SU(2) electrons at fillings 1/3, 9/10 and 5/3 of graphene's N = 2 Landau level, with Rytova–Keldysh screening

Electrons with two degenerate flavours on the infinite plane are confined to graphene's N = 2 Landau level, with ν particles per flux quantum. Lengths are in magnetic lengths ℓ, and energies in e²/ℓ. The sheet is polarizable, with screening length 3. The pair potential is v(r) = ∫₀^∞ exp(−z) dz/√(r² + 9z²), with transform v̂(k) = 2π/(k(1 + 3k)). The level's form factor is F = 1 − (3/4)x + (1/16)x², with x = k². We bound ε, the least interaction energy per particle less the uniform mean field, over all flavour states, in this projected model.

Bounds are rounded outwards: lower ones and their terms down, and upper ones (the trial states' energies) up. Gaps and percentages come from the printed numbers.

The guiding centres Rⱼ have a structure factor s = ⟨|Σⱼ exp(ik·Rⱼ)|²⟩/N ≥ 0, averaged over angles and without the mean density's peak. Write x = k² and [f] = ∫s f exp(−x/2) dx. A particle has on average aₘ = 2ν − 2(−1)ᵐ + [Lₘ] ≥ 0 partners of relative angular momentum m, with Laguerre's Lₘ(x). Swapping a pair's flavours gives −(−1)ᵐ, so the SU(2) generators' structure factor, also nonnegative, has moments [Lₘ]′ = 3 − (3/2)aₘ for even m and −3 + (1/2)aₘ for odd m. Pairs of holes can't be negative in number either, so aₘ ≥ 12 − 12/ν for odd m and 4 − 4/ν for even m. With U = (1 − (3/4)x + (1/16)x²)² v̂/(4π), ε = ε₀ + [U]/2, where ε₀ = −½∫U exp(−x/2) dx = −0.168772, rounded down. Since s ≥ 0, any W ≤ U has [W] ≤ [U], and any Y ≥ 0 has [Y] ≥ 0. A certificate is a W whose moment the constraints bound from below. Interval arithmetic proves each inequality for all x > 0.

ν = 1/3.
W = 0.009005L₀ + 0.00559L₂ + 0.00532L₃ + 0.00276L₄ + 0.00059L₅ = 0.023265 − 0.04113x + 0.04401x²/2 − 0.02226x³/6 + 0.00571x⁴/24 − 0.00059x⁵/120 ≤ U
Y = 0.00001L₀ ≥ 0

x | 0.5 | 1 | 1.6 | 2.5 | 4 | 6.7 | 9.5 | 15.5
U | 0.09297 | 0.01221 | 0.00013 | 0.01292 | 0.03571 | 0.03277 | 0.00371 | 0.1911
W | 0.00775 | 0.00066 | 0.00010 | 0.00882 | 0.02926 | 0.03272 | −0.00498 | 0.1907
Y | 0.00001 | 0.00001 | 0.00001 | 0.00001 | 0.00001 | 0.00001 | 0.00001 | 0.00001

So [W] − [Y]′ = 0.02286 − 0.04653ν + 0.00902a₀ + 0.00559a₂ + 0.00532a₃ + 0.00276a₄ + 0.00059a₅, and ε ≥ −0.16878 + 0.00367 = −0.16511.

ν = 9/10. No short certificate was found that gains much.

ν = 5/3. Use the same certificate.

So [W] − [Y]′ = 0.00147 + 0.00902(a₀ − 8/5) + 0.00559(a₂ − 8/5) + 0.00532(a₃ − 24/5) + 0.00276(a₄ − 8/5) + 0.00059(a₅ − 24/5), and ε ≥ −0.168772 + 0.000735 = −0.168037.

Upper bounds come from Hartree–Fock states with full flavours and one partly filled. Uniform occupation f of a flavour gives its particles fε₀.

State | ν = 1/3 | ν = 9/10 | ν = 5/3
uniform occupation | −0.0562 | −0.15189 | −0.14626
stripes | −0.1471 (period 5.7) | −0.16309 (period 7.5) | −0.16444 (period 5.7)
triangular Wigner crystal | −0.1505 | −0.16548 (of holes) | −0.16512 (of holes)
triangular crystal of 2-particle bubbles | −0.1540 | −0.16097 (of holes) | −0.16581 (of holes)
triangular crystal of 3-particle bubbles | −0.1463 | – | −0.16428 (of holes)
triangular crystal of 4-particle bubbles | −0.1333 | – | −0.16169 (of holes)

Optimized lower bounds follow, first from the pair constraints up to a given m, and last with one group of them left out.

Constraints | ν = 1/3 | ν = 9/10 | ν = 5/3 | Time
s ≥ 0 alone | −0.1688 | −0.16878 | −0.16878 | –
m ≤ 1 | −0.1688 | −0.16878 | −0.16878 | 0.05 s
m ≤ 3 | −0.1677 | −0.16878 | −0.16854 | 0.07 s
m ≤ 5 | −0.1651 | −0.16878 | −0.16804 | 0.09 s
m ≤ 7 | −0.1651 | −0.16878 | −0.16804 | 0.1 s
m ≤ 11 | −0.1651 | −0.16878 | −0.16803 | 0.2 s
m ≤ 15 | −0.1651 | −0.16878 | −0.16803 | 0.3 s
m ≤ 19 | −0.1651 | −0.16878 | −0.16803 | 0.4 s
m ≤ 19 without aₘ ≥ 0 | −0.1688 | −0.16878 | −0.16803 | –
m ≤ 19 without the flavour channel | −0.1651 | −0.16878 | −0.16803 | –
m ≤ 19 without hole pairs | – | – | −0.16878 | –

With gaps relative to the best trial energy:
At ν = 1/3, −0.1651 ≤ ε ≤ −0.1540 (7.2%); at maximal polarization, the pair constraints of the one partly filled flavour give ε ≥ −0.1650.
At ν = 9/10, −0.16878 ≤ ε ≤ −0.16548 (2.0%); at maximal polarization, the pair constraints of the one partly filled flavour give ε ≥ −0.16592.
At ν = 5/3, −0.16803 ≤ ε ≤ −0.16581 (1.3%); at maximal polarization, the pair constraints of the one partly filled flavour give ε ≥ −0.16801.

The first amplitudes at the relaxations' optima are uncertified, and 0 means under 0.0005. They're left out for ν = 9/10.

m | 0 | 1 | 2 | 3 | 4 | 5 | 6 | 7
pseudopotential Vₘ | 0.304 | 0.263 | 0.245 | 0.225 | 0.205 | 0.188 | 0.175 | 0.164
ν = 1/3: aₘ with pair constraints | 0 | 0.78 | 0 | 0 | 0 | 0 | 0.25 | 6.23
in the best trial state | 0 | 1.04 | 0 | 0.38 | 0 | 1.08 | 0 | 1.63
ν = 5/3: aₘ with pair constraints | 1.60 | 4.96 | 1.60 | 4.80 | 1.60 | 4.80 | 1.65 | 6.05